A donor in a prolate valley and a magnetic field

The masses along x, y and z are 1, 1 and 2. In effective atomic units H = ½(p_x + A_x)² + ½(p_y + A_y)² + 0.25p_z² − 1/r, with A = 0.025(−y, x, 0) for a field B = 0.05. Enclose E, the lowest level with L_z = m = −2 and even parity under z → −z, in the 3D continuum.

Bounds are rounded outwards (lower ones down, upper ones up), and each ε up to which W ≥ 0 is proved is rounded down. Gaps and percentages come from the printed numbers.

Without the attraction the spectrum starts at E₀ = 0.025, the lowest Landau level.

Lowering every inverse mass to 0.5 and dropping the harmonic term leaves a Coulomb level with n = 3, so E ≥ −1/(2·0.5·3²) − 0.05 ≥ −0.1612. The kinetic energy contains 0.25(p_x² + p_y² + p_z²) and 0.25(p_x² + p_y²). Each can take part of the charge, as a Coulomb problem in 3 and 2 dimensions with n ≥ 3 and 5/2. Shares in the ratio 4.5 : 3.125 give E ≥ −1/15.25 − 0.05 ≥ −0.1156. From above, the trial function r² e^(−λr) with nℓ = 3d has ⟨H⟩ = (13/28)λ² − (1/3)λ − 0.05 + 0.00375/λ², and λ = 0.45 gives E ≤ −0.0874.

To prove E ≥ ε, show that H − ε has no negative eigenvalue. For a share t of the kinetic energy, write H − ε = [t(p² + λ²)/2 − 1/r] + W. The bracket is diagonal in the Sturmians, which are Coulomb functions with the common exponent λ and ⟨1/r⟩ = 1. Its entries are tλn − 1, with n = radial nodes + ℓ + 1, so only the first few are negative. W is a sum of squares ‖Xψ‖². Projecting each Xψ on a few Sturmians can only lower it, and leaves a finite matrix (Bazley–Fox).

Take t = 0.5, λ = 0.56 and ε = −0.091, so that W = 0.25|p_x − ip_y − 0.025i(x − iy)|² + 0.00015625(x² + y²) + 0.0001 in this sector, where |X|² means X†X. Drop the last term, which is positive. Let c₁ to c₈ be ψ's coefficients on (nℓ) = 3d, 4d, 5d, 5g, 6d, 6g, 7d, 7g. The bracket is nonnegative on all others, and on these it gives
  −0.16c₁² + 0.12c₂² + 0.4c₃² + 0.4c₄² + 0.68c₅² + 0.68c₆² + 0.96c₇² + 0.96c₈².
Projected on n ≤ 5, the term in |p_x − ip_y − 0.025i(x − iy)|² adds
  0.1811(c₁ + 0.8673c₂ − 0.1849c₃ + 0.4273c₄ − 0.3784c₅ + 0.1961c₆ + 0.04940c₇ − 0.02878c₈)²
  + 0.06532(c₂ + 1.504c₃ − 0.3066c₄ − 1.500c₅ + 0.8260c₆ + 0.1681c₇ − 0.09795c₈)².
The term in x² + y² adds
  0.03203(c₁ − (√6/2)c₂ + (√21/7)c₃ − (5√7/42)c₄ − (√14/28)c₅ + (√70/84)c₆)²
  + 0.04805(c₂ − (3√14/7)c₃ + (5√42/189)c₄ + (3√21/14)c₅ − 0.3524c₆ − (√21/21)c₇ + 0.1271c₈)²
  + 0.02776(c₃ − (31√6/52)c₅ + (3√6/13)c₇)²
  + 0.03213(c₄ − (7√10/26)c₆ + (2√55/65)c₈)²
  + 0.006468(c₅ − (2/3)c₇)²
  + 0.02070(c₆ − (√22/11)c₈)².
The sum has the diagonal 0.0531, 0.418, 0.719, 0.476, 0.965, 0.782, 0.976, 0.967. Eliminating c₈ down to c₁ gives the pivots 0.967, 0.976, 0.781, 0.946, 0.474, 0.637, 0.387, 0.012. With no negative pivots, E ≥ −0.091.

Now every square is projected on n ≤ N + 1. The upper bound is Rayleigh–Ritz's on n ≤ N, with its own λ, and both are checked in interval arithmetic.
N | functions | λ | t | lower | upper | gap/binding | seconds, given λ
3 | 1 | 0.65 | 0.4 | −0.0905 | −0.0874 | 0.027 | 0.1
4 | 2 | 0.6 | 0.44 | −0.08927 | −0.08816 | 0.0098 | 0.1
5 | 4 | 0.75 | 0.31 | −0.088849 | −0.088744 | 9.2e-4 | 0.1
7 | 9 | 0.75 | 0.31 | −0.0888027 | −0.0887932 | 8.3e-5 | 0.1
9 | 16 | 1 | 0.19 | −0.08879734 | −0.08879695 | 3.4e-6 | 0.1
12 | 30 | 1.2 | 0.14 | −0.088797067 | −0.088797034 | 2.9e-7 | 0.1
The binding energy obeys 0.113797034 ≤ E₀ − E ≤ 0.113797067, and relative gaps use its lower end. The earlier lower bounds fall short of the best upper one by 64% (heaviest mass), 24% (split charge) and 1.9% (the worked projection).

At N = 7 and ε = −0.0888027, W = 0.345|p_x − ip_y − 0.025i(x − iy)|² + 0.000096875(x² + y²) + 0.095p_z² + 0.0033652. Without the term in |p_x − ip_y − 0.025i(x − iy)|², the bound is −0.164; without x² + y², the bound is −0.0947; without p_z², the bound is −0.0929.

At N = 7 and λ = 0.75, a small t leaves more Sturmians with tλn < 1, and a large t makes W ≥ 0 fail sooner:
t | 1/(tλ) | W ≥ 0 is proved up to ε = | lower
0.03 | 44.4 | 0.0143 | none found
0.08 | 16.7 | −0.0035 | none found
0.2 | 6.67 | −0.0463 | −0.088818
0.31 | 4.30 | −0.0855 | −0.0888027
0.4 | 3.33 | −0.1175 | −0.1176

The best Ritz function's moments (uncertified), with the first trial's in brackets, are ⟨1/r⟩ ≈ 0.149 (0.150), ⟨x² + y²⟩ ≈ 57.2 (59.3), ⟨z²⟩ ≈ 7.43 (9.88), ⟨p_x² + p_y²⟩ ≈ 0.167 (0.174) and ⟨p_z²⟩ ≈ 0.0362 (0.0289). The weights of ℓ = 2, 4 and 6 are 0.9935, 0.0064 and 7.1e-5.

Other levels, bounded the same way:
sector | level | lower | upper | level − E ≥ | ≤
m = 0, even in z | 1 | −0.62026 | −0.62023 | −0.53147 | −0.53143
m = 0, odd in z | 1 | −0.18339 | −0.18338 | −0.09460 | −0.09458
m = −1, even in z | 1 | −0.16073 | −0.16071 | −0.07194 | −0.07191

Varying B:
B | E₀ | binding at least | at most
0.015 | 0.0075 | 0.08061 | 0.08062
0.035 | 0.0175 | 0.10116 | 0.10118
0.05 | 0.025 | 0.11379 | 0.11380
0.07 | 0.035 | 0.12832 | 0.12833